Replacing the long-range repulsion in 1-phenylhexatriene by a short-range lower bound

The molecule is C₁₂H₁₂, with the SMILES C=CC=CC=Cc1ccccc1. Its 12 carbons, numbered in that order, have one π orbital each, and the 12 bonds are 1–2–…–12 and 7–12. The Hamiltonian is H = −Σ tᵢⱼhᵢⱼ + U Σ nᵢ↑nᵢ↓ + Σ Vᵢⱼ(nᵢ − 1)(nⱼ − 1), where hᵢⱼ = Σσ (c†ᵢσ cⱼσ + h.c.) hops along a bond. The hopping tᵢⱼ is 2.6 eV on 1–2, 3–4 and 5–6, 2.2 eV on 2–3, 4–5 and 6–7, and 2.4 eV on the other bonds, with U = 8 eV. The geometry is idealized as flat, with bonds of 1.4 Å, regular rings, radial bonds from the rings and 120° angles in the chains; 1–2–3–4, 2–3–4–5, 3–4–5–6, 4–5–6–7 and 5–6–7–12 are trans. The last sum has each pair of atoms once. At r Å apart, Vᵢⱼ is the screened form U/(2√(1 + 0.6117r²)) rounded to 0.01 eV, which at the shortest distances gives 2.70 eV at 1.40 Å, 1.87 eV at 2.42 Å and 1.66 eV at 2.80 Å.

E₀ is the lowest energy of this finite Pariser–Parr–Pople model with 12 π electrons. How much of the repulsion can a short-range model keep, while staying below it as an operator?

Bounds are rounded outwards (lower ones down, upper ones up), and the uniform repulsion W is rounded down. Errors come from the printed numbers.

Up to one-body terms the repulsion is ½Σᵢⱼ Vᵢⱼnᵢnⱼ, with Vᵢᵢ = U. Some of its rows are:
atom 1: 8.00, 2.70, 1.87, 1.31, 1.02, 0.82, 0.69, 0.68, 0.58, 0.52, 0.52, 0.59
atom 2: 2.70, 8.00, 2.70, 1.87, 1.31, 1.02, 0.82, 0.78, 0.65, 0.58, 0.59, 0.69
atom 3: 1.87, 2.70, 8.00, 2.70, 1.87, 1.31, 1.02, 0.98, 0.78, 0.68, 0.69, 0.82
atom 4: 1.31, 1.87, 2.70, 8.00, 2.70, 1.87, 1.31, 1.16, 0.89, 0.78, 0.82, 1.02
atom 5: 1.02, 1.31, 1.87, 2.70, 8.00, 2.70, 1.87, 1.66, 1.16, 0.98, 1.02, 1.31
atom 6: 0.82, 1.02, 1.31, 1.87, 2.70, 8.00, 2.70, 1.87, 1.31, 1.16, 1.31, 1.87

Put xᵢ = nᵢ − 1, so that Σxᵢ = 0; all eigenvalues below are on such neutral vectors. If V − W is positive semidefinite on them, dropping ½x·(V − W)x can only lower the energy. This is Onsager's argument, and it leaves the repulsion W and a one-body potential. The simpler model's ground state, tried in the full H, also gives an upper bound. A uniform on-site W can be as large as V's least eigenvalue, 4.636 eV, whose charge pattern is (0.01, 0.01, 0.01, −0.05, 0.17, −0.27, 0.55, −0.41, 0.33, −0.30, 0.31, −0.36). With W = 4.63 eV, the dropped term's mean in H's numerical ground state is spread over V's eigenvectors as follows.

eigenvalue v | ⟨x²⟩ along it | ½(v − 4.63)⟨x²⟩
4.636 | 0.6438 | 0.002
4.844 | 0.5640 | 0.060
4.896 | 0.5138 | 0.068
5.030 | 0.4546 | 0.091
5.108 | 0.4775 | 0.114
5.384 | 0.4682 | 0.177
6.000 | 0.2434 | 0.167
6.983 | 0.2039 | 0.240
7.210 | 0.2196 | 0.283
8.939 | 0.1135 | 0.245
12.798 | 0.0271 | 0.111

A small semidefinite program then chooses, for each of three ranges, a W that is positive semidefinite on neutral vectors and makes that mean nearly least, and V − W ⪰ 0 is checked exactly after rounding. The longest-ranged W is not shown. The table has each entry where some W isn't 0.

atom or pair | V | W on-site | W up to one bond
1 | 8.00 | 6.15 | 6.67
2 | 8.00 | 4.13 | 6.01
3 | 8.00 | 5.15 | 4.76
4 | 8.00 | 4.79 | 5.47
5 | 8.00 | 4.52 | 5.36
6 | 8.00 | 5.32 | 4.92
7 | 8.00 | 3.85 | 5.52
8 | 8.00 | 4.87 | 6.01
9 | 8.00 | 4.61 | 6.07
10 | 8.00 | 4.76 | 5.74
11 | 8.00 | 4.47 | 6.11
12 | 8.00 | 5.20 | 5.79
1–2 | 2.70 | 0 | 1.16
2–3 | 2.70 | 0 | 0.26
3–4 | 2.70 | 0 | 0.11
4–5 | 2.70 | 0 | 0.56
5–6 | 2.70 | 0 | 0.13
6–7 | 2.70 | 0 | 0.42
7–8 | 2.70 | 0 | 0.71
7–12 | 2.70 | 0 | 0.67
8–9 | 2.70 | 0 | 0.98
9–10 | 2.70 | 0 | 0.81
10–11 | 2.70 | 0 | 0.84
11–12 | 2.70 | 0 | 0.94

Each interacting model's energy is certified by Barta's inequality in Lieb's cone of spin-reflection-positive states, in about 8.0 s. The best determinant found, which breaks spin symmetry with |n↑ − n↓| up to 0.52, gives −21.389 eV, which is 2.620 eV above the last row's upper bound. Errors are measured from that bound, as shares of this correlation energy.

W | largest eigenvalue of V − W | dropped term's mean in H's state | Σ⟨nᵢ↑nᵢ↓⟩ in the simpler model | E₀ ≥ | E₀ ≤ | lower bound's error
none (Hartree) | 12.80 | 10.654 | 3.00 | −37.553 | −21.160 | 517%
uniform on-site | 8.17 | 1.558 | 2.13 | −25.682 | −23.881 | 64%
on-site | 8.00 | 1.244 | 2.09 | −25.347 | −23.905 | 51%
up to one bond | 5.92 | 0.601 | 2.03 | −24.640 | −23.978 | 24%
up to two bonds | 4.28 | 0.218 | 1.99 | −24.234 | −24.003 | 8.6%
all of V | 0.00 | 0.000 | 1.96 | −24.010 | −24.009 | –

Cutting V off in the fluctuations x, while keeping the one-body potential, isn't safe. Taking U alone or U and the bonds' Vᵢⱼ as W leaves least eigenvalues of −3.36 and −4.01 eV in V − W, and gives energies of about −19.564 and −23.889 eV, both above E₀.